Spectral gap of a quantum graph with 14 vertices and 20 wires

The wires are AD, AM, BD, CE, CF, DL, EG, EI, GJ, HI, HK, IK, IL, JK of length 1; AB, BC, DF, FN, GH, JL of length 3. The Hamiltonian is −d²/dx², with ψ continuous and outgoing slopes that add up to zero at each vertex, so λ₁ = 0. Bound the gap λ₂. How far does it rise when two vertices are merged?

Bounds are rounded outwards (lower ones down, upper ones up). Percentages and ratios come from the printed bounds.

Cutting AM or FN disconnects the graph, so rearrangement compares it only with an interval of the same length 32 (Nicaise): λ₂ ≥ π²/1024 ≥ 0.00963.

From above, take ψ linear on each wire, with A = 4, B = 4, C = 2, D = 3, E = −3, F = 6, G = −6, H = −7, I = −5, J = −7, K = −7, L = −2, M = 5, N = 12.

wire | ℓ | ∫ψ′² | ∫ψ | ∫ψ²
AB | 3 | 0 | 12 | 48
AD | 1 | 1 | 7/2 | 37/3
AM | 1 | 1 | 9/2 | 61/3
BC | 3 | 4/3 | 9 | 28
BD | 1 | 1 | 7/2 | 37/3
CE | 1 | 25 | −1/2 | 7/3
CF | 1 | 16 | 4 | 52/3
DF | 3 | 3 | 27/2 | 63
DL | 1 | 25 | 1/2 | 7/3
EG | 1 | 9 | −9/2 | 21
EI | 1 | 4 | −4 | 49/3
FN | 3 | 12 | 27 | 252
GH | 3 | 1/3 | −39/2 | 127
GJ | 1 | 1 | −13/2 | 127/3
HI | 1 | 4 | −6 | 109/3
HK | 1 | 0 | −7 | 49
IK | 1 | 4 | −6 | 109/3
IL | 1 | 9 | −7/2 | 13
JK | 1 | 0 | −7 | 49
JL | 3 | 25/3 | −27/2 | 67
all | 32 | 125 | −1/2 | 2746/3

With its mean removed, λ₂ ≤ 125/(2746/3 − (−1/2)²/32) = 9600/70297 ≤ 0.1366.

On all such functions, ∫ψ′² − 0.132∫ψ² has the diagonal (2.113, 1.359, 2.113, 3.069, 2.868, 1.359, 2.113, 2.113, 3.824, 2.113, 2.868, 2.113, 0.956, 0.2013) and the off-diagonals −1.022 for ℓ = 1 and −0.3993 for ℓ = 3. Of its pivots 2.11, 1.28, 1.99, 1.35, 2.31, 0.412, 1.49, 2.01, 2.23, 1.21, −0.946, 6.19, 0.147, 0.014, one is negative, so these functions' gap exceeds 0.132. The rest of a general ψ vanishes at the vertices, adds its energy without a cross term, and costs at least π²/9. By Cauchy–Schwarz, 1/λ₂ ≤ 1/0.132 + 9/π², so λ₂ ≥ 0.1178. Dividing the wires into equal elements, the same two arguments give:

length | nodes | lower | upper | width/upper | time
1 | 26 | 0.1253 | 0.1270 | 1.3% | 2 ms
1/2 | 58 | 0.12555 | 0.12596 | 0.33% | 5 ms
1/4 | 122 | 0.125610 | 0.125711 | 0.080% | 9 ms
1/8 | 250 | 0.125623 | 0.125649 | 0.021% | 40 ms

On a wire of length ℓ, a solution of energy k² is fixed by its end values, which allows an exact count. The number of levels below k² is Σ⌊kℓ/π⌋ plus the number of negative Gaussian pivots of the vertex matrix with diagonal Σ cot kℓ and off-diagonals −1/sin kℓ.

Here every kℓ is below π, so only the pivots count.

k | pivots, A to N | count
0.35444 | 5.96, 3.59, 5.60, 3.77, 6.54, 1.10, 4.16, 5.65, 6.20, 3.37, −2.97, 17.3, 0.404, 7.7×10⁻⁶ | 1
0.35445 | 5.96, 3.59, 5.60, 3.77, 6.54, 1.10, 4.16, 5.65, 6.20, 3.37, −2.97, 17.3, 0.404, −0.00013 | 2

The count alone gives 0.1256277 ≤ λ₂ ≤ 0.1256349, and its lower bound is 13 times the first one.

Merging is one constraint, so the new gap lies between λ₂ and λ₃. The same count gives λ₃ ≤ 0.1647, and is repeated for seven of the 91 pairs, starting where the trial ψ differs most.

merged | trial ψ at its vertices | new λ₂ ≥ | new λ₂ ≤ | change of midpoint
H with N | −7, 12 | 0.15204 | 0.15205 | +21%
K with M | −7, 5 | 0.14047 | 0.14048 | +12%
D with J | 3, −7 | 0.14706 | 0.14707 | +17%
C with G | 2, −6 | 0.16444 | 0.16445 | +31%
C with E | 2, −3 | 0.16467 | 0.16468 | +31%
E with G | −3, −6 | 0.13691 | 0.13692 | +9.0%
B with D | 4, 3 | 0.12734 | 0.12735 | +1.4%

Among these, the largest rise is 31%, for C with E.